A donor in a square quantum well in a strong magnetic field

A unit charge sits at the origin, and the electron is kept to −2 < z < 2 by hard walls, with no image forces. In effective atomic units the nonrelativistic electron has H = ½(p + A)² − 500 − 1/r, with A = 500(−y, x, 0), so B = 1000, and the lowest Landau level is at 0. In the 3D continuum, enclose E, the lowest level with L_z = 0.

Bounds, including those on constants and percentages, are rounded outwards (lower ones down, upper ones up), as are the least and greatest depths. Gaps and percentages come from the printed numbers.

Binding is measured from the empty well's lowest level, (1/32)π² ≈ 0.30843.

The Landau level n costs 1000n. Let Vₙ(z) be the attraction's element between levels 0 and n. A unit charge at the origin has V₀ = √500·g, with ζ = √500·|z| and g = √π exp(ζ²) erfc ζ. That peaks at √(500π) ≤ 39.7, where (Vₙ/V₀)² = 1/4, 9/64 and 25/256 for n = 1, 2, 3, and falls as 1/|z| − 0.001/|z|³. On n ≥ 1, a computed matrix norm gives 1/r ≤ 1.61n√B, so the attraction and E use at most 1.61/√1000 + 0.30843/1000 ≤ 0.052 of those levels' cost. Completing the square on them puts E between the lowest levels of the 1D wells V₀ and
  W = V₀ + Y/0.948,  Y = Σ Vₙχₙ over all n ≥ 1.
Freezing z gives χₙ = Vₙ/(1000n), and Schur's test allows the smoothed χₙ = (1000n + ½p_z²)⁻¹Vₙ, taken on the whole line. The table's Y is summed from unrounded Vₙ.
z | axial attraction | V₀ | V₁ | V₂ | frozen Y | smoothed Y
0 | ∞ | 39.6 | 19.8 | 15 | 0.69 | 0.35
0.01 | 100 | 31.3 | 12.2 | 7.8 | 0.20 | 0.16
0.02 | 50.0 | 25.5 | 7.86 | 4.2 | 0.075 | 0.076
0.04 | 25.0 | 18.2 | 3.61 | 1.4 | 0.014 | 0.019
0.08 | 12.5 | 11.1 | 1.06 | 0.23 | 0.0011 | 0.0018
0.2 | 5.00 | 4.88 | 0.109 | 0.0068 | 1.2e-5 | 1.4e-5
0.8 | 1.25 | 1.25 | 0.00194 | 8.9e-6 | 3.7e-9 | 3.8e-9

The nodes of u″ = −q²u, q² = 2(depth + ε), count the levels below ε. Take ε = −9.2 with the frozen W's greatest depth in each step, and ε = −6.16 with V₀'s least. Start from u′(0) = 0, by symmetry, and carry q and u′/u unrounded.
z | greatest | q | final u′/u | least | q | final u′/u
0 to 0.008 | 40.4 | 7.90 | −0.500 | 32.7 | 7.29 | −0.425
0.008 to 0.017 | 33.1 | 6.91 | −0.935 | 27 | 6.46 | −0.804
0.017 to 0.029 | 27.2 | 6.00 | −1.38 | 21.6 | 5.56 | −1.19
0.029 to 0.04 | 21.8 | 5.02 | −1.69 | 18.1 | 4.89 | −1.47
0.04 to 0.06 | 18.2 | 4.24 | −2.12 | 13.8 | 3.91 | −1.83
0.06 to 0.08 | 13.9 | 3.07 | −2.41 | 11 | 3.11 | −2.10
0.08 to 0.11 | 11.2 | 2.00 | −2.73 | 8.46 | 2.14 | −2.39
0.11 to 0.15 | 8.49 | 1.19i | −3.00 | 6.39 | 0.678 | −2.66
0.15 to 0.21 | 6.42 | 2.36i | −3.24 | 4.65 | 1.74i | −2.95
0.21 to 0.33 | 4.67 | 3.01i | −3.51 | 3 | 2.51i | −3.37
0.33 to 2 | 3.01 | 3.52i | 3.43 | 0.499 | 3.36i | 3.46 (after a node)
With 0 and 1 nodes in z > 0, −9.2 ≤ E ≤ −6.16.

With fine steps, and χ₁ to χ_N smoothed and used in the trial f(z)(|0⟩ + Σχₙ|n⟩):
N | lower | upper | gap/binding | seconds
0 | −7.672 | −7.639 | 0.41% | 0.2
1 | −7.666 | −7.655 | 0.14% | 0.3
3 | −7.6645 | −7.6594 | 0.064% | 0.3
10 | −7.6639 | −7.6610 | 0.036% | 0.2
40 | −7.6638 | −7.6613 | 0.031% | 0.2
Relative gaps use the electron's binding energy at the best upper bound, 7.96973. The adiabatic approximation, which keeps V₀ alone, has its level between −7.6406 and −7.6399. So the fine steps account for a gap of at most 0.0088%, and that approximation misses between 0.25% and 0.30% of the binding.

The adiabatic state has ⟨V₀⟩ ≈ 10.9 and √⟨z²⟩ ≈ 0.224 (uncertified), and rms distance from the axis √(2/1000) ≈ 0.0447.

Varying B:
B | lower | upper
1000 | −7.6638 | −7.6613
3000 | −10.3843 | −10.3825
7000 | −12.9388 | −12.9371
15000 | −15.6054 | −15.6036
30000 | −18.3523 | −18.3502